Sharing the kinetic energy among the terms of the potential −0.5/r^(3/2) + 0.5 ln r + r⁶

In the continuum in three dimensions, H = −∇² + V(r) (ħ = 1, mass ½), with V(r) = −0.5/r^(3/2) + 0.5 ln r + r⁶. Bound the lowest level E for ℓ = 1, ℓ = 3 and ℓ = 5 by splitting H into three one-term problems. Errors, in brackets, are relative to the kinetic energy.

Bounds are rounded outwards (lower ones down, upper ones up), and the scaled levels ε are rounded down. Errors come from the printed numbers.

Give each term a share x of T = −∇². The lowest level of a sum is at least the sum of the lowest levels, which by scaling are 0.0625ε/x³ for −0.5/r^(3/2), 0.5[ε − ½ ln(0.5/x)] for 0.5 ln r and x^(3/4) ε for r⁶. Each ε is the level for coefficients of unit size. It depends on λ, where the centrifugal term is (λ² − ¼)/r². Validated node counts bound ε from below. The best shares make ⟨T⟩ equal in the pieces' own ground states. Next, λ²/r² can have its own shares y, so that a piece's kinetic part is proportional to x(−d²/dr² − 1/(4r²)) + yλ²/r², and its own λ is λ√(y/x). The best y make the pieces agree on ⟨1/r²⟩ too. Moments are uncertified, as is a piece's slack, which is its energy in the true state minus its lowest level. Errors are measured from the middle of the true level's interval.

For ℓ = 1, λ = 1.5, and the true level has 7.7602 < E < 7.7603, ⟨T⟩ ≈ 6.56 and ⟨1/r²⟩ ≈ 1.62. With ε = −0.00265371, 1.64114 and 8.46549, equal shares give −0.004 + 0.719 + 3.714, or E ≥ 4.42 (51%), and ⟨T⟩ ≈ 0.0403, 0.750 and 8.36. Shares 0.0933, 0.038 and 0.8687 give −0.204 + 0.176 + 7.617, or E ≥ 7.58 (2.7%), with ⟨T⟩ ≈ 6.57, 6.58 and 6.58, and ⟨1/r²⟩ ≈ 2.38, 1.98 and 1.56. With both kinds of share:
term | x | y | own λ | ε | level | ⟨1/r²⟩ | share of slack
−0.5/r^(3/2) | 0.011 | 0.132 | 5.1962 | −0.00000361838 | −0.1699 | 1.61 | 54%
0.5 ln r | 0.019 | 0.0532 | 2.5100 | 2.0164 | 0.1907 | 1.63 | 42%
r⁶ | 0.97 | 0.8148 | 1.3748 | 7.90436 | 7.7258 | 1.62 | 4%
This sums to E ≥ 7.746 (0.22%), so y removes 92% of the error. The radial function r exp(−½(r/b)²) has ⟨H⟩ ≈ 2.5/b² − 0.345684/b^(3/2) + 0.175789 + 0.5 ln b + 39.375b⁶. At b = 0.608 that is 6.763 − 0.729 − 0.073 + 1.989, so E ≤ 7.95 (2.9%). The radial function r exp(−½(r/b)^2.6) has ⟨H⟩ ≈ 4.03501/b² − 0.459618/b^(3/2) + 0.0715268 + 0.5 ln b + 8.32792b⁶. At b = 0.784 that is 6.5647 − 0.6621 − 0.0501 + 1.9339, so E ≤ 7.787 (0.41%).

For ℓ = 3, λ = 3.5, and the true level has 18.54245 < E < 18.54246, ⟨T⟩ ≈ 14.3 and ⟨1/r²⟩ ≈ 0.850. With ε = −0.000032362, 2.28414 and 18.9027, equal shares give −0.00005 + 1.04 + 8.29, or E ≥ 9.3 (65%), and ⟨T⟩ ≈ 0.000491, 0.750 and 18.7. Shares 0.0255, 0.0174 and 0.9571 give −0.1220 + 0.3025 + 18.2912, or E ≥ 18.471 (0.50%), with ⟨T⟩ ≈ 14.4, 14.4 and 14.3, and ⟨1/r²⟩ ≈ 1.07, 0.974 and 0.845. With both kinds of share:
term | x | y | own λ | ε | level | ⟨1/r²⟩
−0.5/r^(3/2) | 0.0022 | 0.0304 | 13.010 | −0.0000000185214 | −0.10871 | 0.853
0.5 ln r | 0.0063 | 0.0216 | 6.4807 | 2.81923 | 0.31610 | 0.851
r⁶ | 0.9915 | 0.948 | 3.4224 | 18.45 | 18.33226 | 0.850
This sums to E ≥ 18.5396 (0.020%), so y removes 96% of the error. The radial function r³ exp(−½(r/b)^2.7) has ⟨H⟩ ≈ 8.68689/b² − 0.296175/b^(3/2) + 0.193803 + 0.5 ln b + 20.6113b⁶. At b = 0.778 that is 14.3518 − 0.4316 + 0.0683 + 4.5707, so E ≤ 18.560 (0.12%).

For ℓ = 5, λ = 5.5, and the true level has 31.50085 < E < 31.50086, ⟨T⟩ ≈ 23.9 and ⟨1/r²⟩ ≈ 0.635. With ε = −0.00000262734, 2.67263 and 31.7192, equal shares give −4×10⁻⁶ + 1.23 + 13.91, or E ≥ 15.1 (69%), and ⟨T⟩ ≈ 0.0000399, 0.750 and 31.3. Shares 0.012, 0.0104 and 0.9776 give −0.0950 + 0.3681 + 31.1848, or E ≥ 31.457 (0.18%), with ⟨T⟩ ≈ 23.8, 24.0 and 23.9, and ⟨1/r²⟩ ≈ 0.738, 0.704 and 0.634. With both kinds of share:
term | x | y | own λ | ε | level | ⟨1/r²⟩
−0.5/r^(3/2) | 0.0013 | 0.0134 | 17.658 | −0.00000000308961 | −0.08789 | 0.638
0.5 ln r | 0.0034 | 0.0122 | 10.418 | 3.25593 | 0.38026 | 0.634
r⁶ | 0.9953 | 0.9744 | 5.4419 | 31.3176 | 31.20714 | 0.635
This sums to E ≥ 31.4995 (0.0057%), so y removes 97% of the error. The radial function r⁵ exp(−½(r/b)^2.8) has ⟨H⟩ ≈ 14.6491/b² − 0.241751/b^(3/2) + 0.254248 + 0.5 ln b + 34.0166b⁶. At b = 0.782 that is 23.9551 − 0.3496 + 0.1313 + 7.7791, so E ≤ 31.516 (0.063%).